A stack of six layers of electrons and holes

Fermions with the Coulomb interaction fill parallel planes, each with density 1/(πr_s²) and a neutralizing background in that plane, with no tunnelling. In Hartree units, we bound the ground-state energy per particle, ε, for d = 20, 40 and 80.

Layer | Height z | Charge | r_s | Flavours | Principal masses
1 | 0 | −1 | 40 | 2 | 2, 10
2 | d | 1 | 60 | 2 | 0.5
3 | 2d | 1 | 50 | 2 | 0.5, 1
4 | 3d | 1 | 30 | 2 | 5
5 | 4d | 1 | 30 | 2 | 0.5, 2.5
6 | 5d | 1 | 40 | 2 | 1

Bounds on ε are rounded outwards (lower ones down, upper ones up). Gaps and the trial's gain come from the printed numbers.

A layer with ν flavours has kinetic energy at least t = 1/(ν m r_s²), and its Fermi sea has the exchange energy −8/(3π√ν r_s), with m the masses' geometric mean and exchange reduced by the ellipse. From above, each layer is independently a sea, a polarized sea or a crystal (a polarized determinant of Gaussians on a triangular lattice). Let x be its share of the particles.

Layer | Share x | t | Exchange | Best state | Kinetic | Potential
1 | 225/1494 | 0.0000699 | −0.0144 | crystal | 0.000983 | −0.02666
2 | 100/1494 | 0.000278 | −0.0100 | crystal | 0.00154 | −0.01713
3 | 144/1494 | 0.000283 | −0.0119 | crystal | 0.00166 | −0.02055
4 | 400/1494 | 0.000111 | −0.0200 | crystal | 0.00117 | −0.03555
5 | 400/1494 | 0.000497 | −0.0192 | crystal | 0.00316 | −0.03377
6 | 225/1494 | 0.000312 | −0.0150 | crystal | 0.00205 | −0.02602
So Σxt = 0.00027 and ε ≤ −0.0277.

From below (Onsager, Lieb–Narnhofer), smear each charge of layer i, and its background, over a ball of radius Rᵢ, and let zᵢⱼ be the layers' distances. By Newton's theorem that can only lower repulsion, and leaves attraction alone if Rᵢ + Rⱼ ≤ zᵢⱼ. The smeared energy is positive, once the self-energies 3x/(5R) are added. A sheet's potential is −2πn|z|, so unsmearing the backgrounds costs xᵢ⟨|zᵢⱼ + h − h′| − zᵢⱼ⟩/r_s,j² for each ordered pair of layers, h and h′ being heights in their balls. Within a layer that's 18xR/(35r_s²). For hollow shells 3/5 and 18/35 become 1/2 and 2/3.

d = 20 | 1 | 2 | 3 | 4 | 5 | 6
R | 11.8 | 8.2 | 28.2 | 25.2 | 24.6 | 30
R/r_s | 0.30 | 0.14 | 0.56 | 0.84 | 0.82 | 0.75
self-energy | 0.00766 | 0.00490 | 0.00205 | 0.00637 | 0.00653 | 0.00301
own background | 0.00057 | 0.00008 | 0.00056 | 0.00386 | 0.00376 | 0.00145
Opposite charges about touch for 1–2 (11.8 + 8.2 ≤ 20) and 1–3 (11.8 + 28.2 ≤ 40). The overlap 4–5 (25.2 + 24.6 > 20) costs 0.00087, 5–6 (24.6 + 30 > 20) costs 0.00070, 3–4 (28.2 + 25.2 > 20) costs 0.00041, 2–3 (8.2 + 28.2 > 20) costs 0.00003 and 4–6 (25.2 + 30 > 40) costs 0.00001. The remaining overlap 3–5 costs less than 0.00001. So ε ≥ 0.00027 − 0.03052 − 0.01028 − 0.00203, which certifies −0.0426.

d = 40 | 1 | 2 | 3 | 4 | 5 | 6
R | 22.8 | 17.2 | 41.7 | 30.2 | 30 | 37.9
R/r_s | 0.57 | 0.29 | 0.83 | 1.0 | 1.0 | 0.95
self-energy | 0.00396 | 0.00233 | 0.00139 | 0.00532 | 0.00535 | 0.00238
own background | 0.00110 | 0.00016 | 0.00083 | 0.00462 | 0.00459 | 0.00183
Opposite charges about touch for 1–2 (22.8 + 17.2 ≤ 40). The overlap 5–6 (30 + 37.9 > 40) costs 0.00012, 3–4 (41.7 + 30.2 > 40) costs 0.00012 and 4–5 (30.2 + 30 > 40) costs 0.00007. The remaining overlap 2–3 costs less than 0.00001. So ε ≥ 0.00027 − 0.02073 − 0.01313 − 0.00032, which certifies −0.0340.

d = 80 | 1 | 2 | 3 | 4 | 5 | 6
R | 38 | 42 | 54 | 32 | 32 | 43
R/r_s | 0.95 | 0.70 | 1.1 | 1.1 | 1.1 | 1.1
self-energy | 0.00238 | 0.00096 | 0.00107 | 0.00502 | 0.00502 | 0.00210
own background | 0.00184 | 0.00040 | 0.00107 | 0.00490 | 0.00490 | 0.00208
Opposite charges about touch for 1–2 (38 + 42 ≤ 80). The overlaps 2–3 and 3–4 together cost less than 0.00001. So ε ≥ 0.00027 − 0.01655 − 0.01519 − 0.00001, which certifies −0.0315.

ε ≥ | d = 20 | d = 40 | d = 80
equal shells | −0.0554 (R = 10) | −0.0360 (R = 20) | −0.0333 (R = 30)
unequal shells | −0.0420 | −0.0343 | −0.0326
unequal balls | −0.0426 | −0.0340 | −0.0315
best gap/0.0280, the trial's gain over Σxt | 51% | 23% | 14%